Temple and Schur bounds for Cr₃Ni as a square with coupled diagonals

Sites 1, 2, 3 are Cr³⁺ (s = 3/2); site 4 is Ni²⁺ (s = 1). H = Σ J Sᵢ·Sⱼ over 6 bonds (model values, cm⁻¹):
J = 8 on 1–3
J = 6 on 1–2, 2–3
J = −5 on 3–4
J = −4 on 1–4, 2–4
Bound E(S), the lowest energy of total spin S, and find the ground state's spin.

Bounds are rounded outwards (lower ones down, upper ones up), and the squared elements w and the terms of Schur's sum are rounded up. Errors and differences come from the printed numbers.

With S(…) summing spins, H is H₀ = 8 S₁·S₃ + 6 S(1,3)·S₂ − 4 S(1,2,3)·S₄ plus V = −S₃·S₄. If S(1,3) and S(1,2,3) have spins a and b, H₀ has Kambe's levels ε = a(a+1) + 5 b(b+1) − 2 S(S+1) − 37.25. Also −S₃·S₄ ≥ −(3/2)×1 = −1.5.

By Weyl, a sector's nth level is at least its nth ε − 1.5; ρ is this bound for n = 2. Its first Kambe state has ⟨H⟩ = η ≥ E, where each bond of V adds J × projection factors × the dot product of the groups it joins. V's squared elements w to other states follow from 6j symbols, and only nonzero ones are listed. Temple gives E ≥ η − Σw/(ρ − η) if η < ρ. The Schur complement gives E ≥ L if L < ρ and Σ w/(ε − 1.5 − L) ≤ η − L.

S = 3/2, 9 multiplets: (a, b) = (1, 1/2) at ε = −39, (2, 1/2) at −35, (0, 3/2) at −26, (1, 3/2) at −24, …
  η = −39 − 1×(−1/3)×(1/2) = −233/6, between −38.83334 and −38.83333, and ρ = −36.5.
  To (2, 1/2) at −35: w < 0.33334
  To (0, 3/2) at −26: w < 1.0417
  To (1, 3/2) at −24: w < 0.34723
  To (2, 3/2) at −20: w < 0.83334
  Temple: E ≥ −38.83334 − 2.55561/2.33333 ≥ −39.929.
  Schur: L = −39.123 works, as 0.33334/2.623 + 1.0417/11.623 + 0.34723/13.623 + 0.83334/17.623 ≤ 0.12709 + 0.08963 + 0.02549 + 0.04729 = 0.2895 ≤ 0.28966.

S = 5/2, 9 multiplets: (a, b) = (0, 3/2) at ε = −36, (1, 3/2) at −34, (2, 3/2) at −30, (3, 3/2) at −24, …
  η = −36 + 0 = −36, and ρ = −35.5.
  To (1, 3/2) at −34: w = 3/4 = 0.75
  To (1, 5/2) at −9: w = 7/4 = 1.75
  Temple: E ≥ −36 − 2.5/0.5 ≥ −41.000, worse than Weyl's −37.5.
  Schur: L = −36.695 works, as 0.75/1.195 + 1.75/26.195 ≤ 0.6277 + 0.0669 = 0.6946 ≤ 0.695.

Diagonalization certifies −39.065154 ≤ E(3/2) ≤ −39.065153. Errors from that upper end, relative to η − E ≈ −38.83333 + 39.065153 = 0.231823, with Schur and Ritz keeping the lowest Kambe states exactly:
  Weyl: ≥ −40.5 (619%)
  Temple: ≥ −39.929 (373%)
  1 state: ≥ −39.123 (25%), ≤ −38.83333 (100%)
  2 states: ≥ −39.084 (8.1%), ≤ −38.930 (58%)
  3 states: ≥ −39.0702 (2.2%), ≤ −39.008 (25%)
  5 states: ≥ −39.065242 (0.038%), ≤ −39.06422 (0.40%)
  8 states: ≥ −39.065155 (<0.01%), ≤ −39.065140 (<0.01%)

For other spins Weyl gives E(1/2) ≥ −34.5 from (1, 1/2), E(7/2) ≥ −24.5 from (1, 5/2), E(9/2) ≥ −3.5 from (2, 7/2), and no less for the rest. So S = 3/2 is lowest, by between −36.695 + 39.065153 = 2.370153 and −36 + 39.065154 = 3.065154 cm⁻¹.